Certified bond orders and charges of an eight-site piece of the triangular lattice in the attractive Hubbard model

The sites, with one orbital each, lie on a triangular grid:

 1   2   3   4
   5   6   7   8

The 13 nearest-neighbour bonds are 1–2–3–4, 5–6–7–8, 1–5, 2–5, 2–6, 3–6, 3–7, 4–7 and 4–8. The Hamiltonian is H = −t Σ hᵢⱼ + U Σ nᵢ↑nᵢ↓, where hᵢⱼ = Σσ (c†ᵢσ cⱼσ + h.c.) hops along a bond. Here t = 1 and U = −2, so energies are in units of t.

Consider the lowest state of this finite lattice model with six electrons and total spin S = Sᶻ = 0, or the equal mixture if there are several. We bound its expectation values of 12 local operators X, such as h₁₅, n₁, n₂↑n₂↓ and S₁·S₅. A bond's order is ⟨hᵢⱼ⟩/2.

Bounds are rounded outwards (lower ones down, upper ones up). Ratios and percentages come from the printed numbers.

The one-electron levels are −3.477, −2.115, −0.448, 0.254, 1 (twice), 1.861 and 1.925, so six free electrons close a shell below a gap of 0.702. Site by site, the frontier orbitals are (0.53, −0.02, −0.40, 0.25, 0.25, −0.40, −0.02, 0.53) at −0.448 and (0.28, 0.28, 0.47, 0.35, −0.35, −0.47, −0.28, −0.28) at 0.254. A Lanczos vector of spin 0 over 3136 determinants shows that the lowest singlet has ⟨H⟩ ≤ −14.8554, against −14.4341 for the best determinant found, a correlation energy of 0.4213. So that singlet's ⟨X⟩ lies between the least and greatest values over all moments that obey its ceiling on ⟨H⟩, make ⟨A†B⟩ a positive semidefinite matrix, and have ⟨A†Z⟩ = 0 for Z = Σnᵢ − 6 and the total Sᶻ and S⁺. They are also invariant under spin rotations and the symmetry (1↔8, 2↔7, 3↔6, 4↔5). A and B run over 1, cᵢσ, nᵢ, nᵢ↑nᵢ↓, cᵢ↑cᵢ↓ and the spins Sᵢ and the families below, together with adjoints, spin-rotated images and i ↔ j.

level | added | moments | ⟨H⟩ ≥ | room under the ceiling | room/correlation energy | seconds for all X
1 | nᵢ↓cᵢ↑ on the 8 sites | 160 | −15.1778 | 0.3224 | 77% | 1.4
2 | c†ⱼ↓cᵢ↑cᵢ↓ on the 13 bonds; nᵢcⱼ↑ on the 13 bonds | 888 | −14.9474 | 0.0920 | 22% | 25
3 | c†ᵢσ cⱼσ′ and cᵢσ cⱼσ′ on the 13 bonds; c†ₖ↓cᵢ↑cᵢ↓ on the 9 pairs i, k two bonds apart; nᵢcₖ↑ on the 9 pairs i, k two bonds apart | 1780 | −14.8977 | 0.0423 | 10% | 110
4 | stationarity conditions, ⟨[H, A†B]⟩ = 0, true of any eigenstate, for A and B of the form cᵢ↑ or nᵢ↓cᵢ↑ | 1806 | −14.8962 | 0.0408 | 9.7% | 110

Each end of each interval on ⟨X⟩ has its own verified certificate.

X | free electrons | level 1 | level 2 | level 3 | level 4 | symmetry-averaged trial state
h₁₂ | 0.885 | [0.41, 1.35] | [0.62, 1.14] | [0.705, 1.051] | [0.821, 0.941] | 0.880
h₁₅ | 1.447 | [0.64, 1.64] | [1.00, 1.52] | [1.116, 1.469] | [1.199, 1.386] | 1.332
h₂₃ | 0.544 | [0.18, 1.03] | [0.34, 0.77] | [0.425, 0.702] | [0.505, 0.627] | 0.551
h₂₅ | 1.135 | [0.60, 1.38] | [0.84, 1.24] | [0.907, 1.171] | [0.993, 1.087] | 1.049
h₃₄ | 0.381 | [0.06, 1.12] | [0.23, 0.79] | [0.294, 0.672] | [0.391, 0.584] | 0.451
h₁₅ − h₃₄ | 1.066 | [−0.34, 1.43] | [0.28, 1.21] | [0.493, 1.124] | [0.622, 0.988] | 0.881
n₁ | 0.937 | [0.45, 1.36] | [0.74, 1.23] | [0.834, 1.159] | [0.923, 1.066] | 1.014
n₂ | 0.625 | [0.33, 1.02] | [0.43, 0.79] | [0.484, 0.717] | [0.565, 0.642] | 0.587
n₁↑n₁↓ | 0.219 | [0.09, 0.58] | [0.21, 0.47] | [0.254, 0.426] | [0.300, 0.376] | 0.339
n₂↑n₂↓ | 0.098 | [0.02, 0.37] | [0.062, 0.214] | [0.079, 0.179] | [0.104, 0.151] | 0.118
S₁·S₅ | −0.196 | [−0.33, 0.33] | [−0.30, 0.30] | [−0.165, −0.079] | [−0.140, −0.103] | −0.125
S₃·S₄ | −0.014 | [−0.33, 0.33] | [−0.30, 0.30] | [−0.062, 0.019] | [−0.051, 0.008] | −0.020

Level 2 proves that ⟨h₁₅⟩ > ⟨h₃₄⟩. Level 3 proves that the interaction raises ⟨S₁·S₅⟩. Level 4 proves that the interaction raises ⟨n₂↑n₂↓⟩. Subtracting level 4's intervals of h₁₅ and h₃₄ would give [0.615, 0.995], 1.04 times as wide as bounding the difference itself. Stationarity narrows the intervals by 27% for S₃·S₄ up to 67% for n₂.

A worse trial state raises the ceiling. At level 3 the interval for h₃₄ then grows like this:

ceiling raised by | room | interval | width/√room
0 | 0.0423 | [0.294, 0.672] | 1.8
0.04 | 0.0823 | [0.222, 0.748] | 1.8
0.1 | 0.1423 | [0.142, 0.834] | 1.8
0.6 | 0.6423 | [−0.220, 1.242] | 1.8

From the first row to the third, the width goes as the room to the power 0.50, near the ½ expected if the least energy at fixed ⟨X⟩ is quadratic in ⟨X⟩.